The spinless Salpeter equation for a particle of mass 1 in the Pöschl–Teller well

In the continuum in three dimensions (ħ = c = 1), H = √(p² + 1) + V(r), with V = −2.4 sech²(0.25r). Bound the lowest level E for ℓ = 0, 1 and 2. Gaps are relative to the binding energy below 1.

Bounds are rounded outwards (lower ones down, upper ones up). Gaps and other percentages come from the printed numbers.

Two local substitutes for the root give lower bounds. One is Herbst's inequality, which in the sector ℓ is |p| ≥ C/r with C = 2Γ(ℓ/2 + 1)²/Γ(ℓ/2 + ½)². It's applied after √(p² + 1) ≥ s|p| + √(1 − s²) for any s in [0, 1]. The other uses that the square root is operator monotone: for any φ(r), 1 + p² ≥ M = 1 + φ′ + (2ℓ + 2)φ/r − φ², so H ≥ V + √M if M ≥ 0. From above, the root lies below each tangent (1 + p² + μ²)/(2μ), which gives a Schrödinger operator, and Ritz's method can take it exactly in momentum space. All bounds are proved in interval arithmetic. Brackets show the gap to the best bound on the other side.

For ℓ = 0, where the binding energy is about 1.73 (uncertified):
- With C = 2/π and s = 0.52, V + 0.52C/r ≥ −1.927, with its minimum at r ≈ 1.1, and the mass adds about 0.854, so E ≥ −1.08 (20%).
- φ = 0.64r e^(−0.2r) gives M = 1 + 1.92e^(−0.2r) − 0.128r e^(−0.2r) − 0.4096r²e^(−0.4r) and E ≥ −0.776 (2.9%), tightest at r ≈ 1.0.
- φ = 0.9r e^(−0.2r) − 0.93r/(5 + r) gives M = 1 + 2.7e^(−0.2r) − 0.18r e^(−0.2r) − 2.79/(5 + r) − 0.81r²e^(−0.4r) + 1.674r²e^(−0.2r)/(5 + r) + 0.93r/(5 + r)² − 0.8649r²/(5 + r)² and E ≥ −0.756 (1.7%), tightest at r ≈ 1.4.
- The best φ solves a Klein–Gordon problem: a validated node count shows 1 + p² ≥ max(−0.733 − V, 0)², so E ≥ −0.7330 (0.38%).
- The nonrelativistic tangent μ = 1 adds 1 to the level of p²/2 + V, at most −1.65520, so E ≤ −0.6552 (4.5%).
- The tangent μ = 1.34 adds about 1.04313 to the level of p²/2.68 + V, at most −1.74770, so E ≤ −0.7045 (1.6%).
- The radial function e^(−0.99r) has ⟨V⟩ ≈ −2.04233 and ⟨p²⟩ = 0.9801, so Jensen's inequality would put its kinetic term below 1.40717. Its momentum density, ∝ p²/(p² + 0.9801)⁴, gives about 1.35231, so E ≤ −0.6900 (2.5%).
- Polynomials of 4, 6 and 8 terms times e^(−2r) give E ≤ −0.726244, −0.726374 and −0.726375 (1.2 s).
So −0.7330 ≤ E ≤ −0.726375, a gap of 0.38%. The last Ritz step gained under 0.1% of that.

For ℓ = 1, where the binding energy is about 1.35 (uncertified):
- With C = π/2 and s = 0.69, V + 0.69C/r ≥ −1.377, with its minimum at r ≈ 1.7, and the mass adds about 0.724, so E ≥ −0.66 (23%).
- φ = 0.746r e^(−0.2r) gives M = 1 + 3.73e^(−0.2r) − 0.1492r e^(−0.2r) − 0.556516r²e^(−0.4r) and E ≥ −0.386 (2.9%), tightest at r ≈ 1.5.
- φ = 1.15r e^(−0.2r) − 0.994r/(2 + r) gives M = 1 + 5.75e^(−0.2r) − 0.23r e^(−0.2r) − 4.97/(2 + r) − 1.3225r²e^(−0.4r) + 2.2862r²e^(−0.2r)/(2 + r) + 0.994r/(2 + r)² − 0.988036r²/(2 + r)² and E ≥ −0.366 (1.4%), tightest at r ≈ 1.5.
- The best φ gives E ≥ −0.3526 (0.44%).
- The nonrelativistic tangent μ = 1 adds 1 to the level of p²/2 + V, at most −1.21225, so E ≤ −0.2122 (10%).
- The tangent μ = 1.52 adds about 1.08895 to the level of p²/3.04 + V, at most −1.40884, so E ≤ −0.3198 (2.4%).
- The radial function r e^(−1.2r) has ⟨V⟩ ≈ −1.83005 and ⟨p²⟩ = 1.44, so Jensen's inequality would put its kinetic term below 1.56205. Its momentum density, ∝ p⁴/(p² + 1.44)⁶, gives about 1.51040, so E ≤ −0.3196 (2.4%).
- Polynomials of 4, 6 and 8 terms times r e^(−2.5r) give E ≤ −0.346410, −0.346694 and −0.346717 (1.5 s).
So −0.3526 ≤ E ≤ −0.346717, a gap of 0.44%. The last Ritz step gained 0.39% of that.

For ℓ = 2, where the binding energy is about 1.01 (uncertified):
- With C = 8/π and s = 0.78, V + 0.78C/r ≥ −0.898, with its minimum at r ≈ 2.1, and the mass adds about 0.626, so E ≥ −0.28 (27%).
- φ = 0.838r e^(−0.2r) gives M = 1 + 5.866e^(−0.2r) − 0.1676r e^(−0.2r) − 0.702244r²e^(−0.4r) and E ≥ −0.032 (2.3%), tightest at r ≈ 2.0 and 6.5.
- φ = 1.22r e^(−0.2r) − 0.98r/(2 + r) gives M = 1 + 8.54e^(−0.2r) − 0.244r e^(−0.2r) − 6.86/(2 + r) − 1.4884r²e^(−0.4r) + 2.3912r²e^(−0.2r)/(2 + r) + 0.98r/(2 + r)² − 0.9604r²/(2 + r)² and E ≥ −0.020 (1.1%), tightest at r ≈ 2.2.
- The best φ gives E ≥ −0.0139 (0.47%).
- The nonrelativistic tangent μ = 1 adds 1 to the level of p²/2 + V, at most −0.81481, so E ≤ 0.1852 (20%).
- The tangent μ = 1.68 adds about 1.13762 to the level of p²/3.36 + V, at most −1.11774, so E ≤ 0.0199 (3.3%).
- The radial function r² e^(−1.4r) has ⟨V⟩ ≈ −1.65987 and ⟨p²⟩ = 1.96, so Jensen's inequality would put its kinetic term below 1.72047. Its momentum density, ∝ p⁶/(p² + 1.96)⁸, gives about 1.66911, so E ≤ 0.0093 (2.3%).
- Polynomials of 4, 6 and 8 terms times r² e^(−2r) give E ≤ −0.008952, −0.009113 and −0.009126 (1.3 s).
So −0.0139 ≤ E ≤ −0.009126, a gap of 0.47%. The last Ritz step gained 0.27% of that.

The step from ℓ = 0 to ℓ = 1 is therefore between 0.373 and 0.387.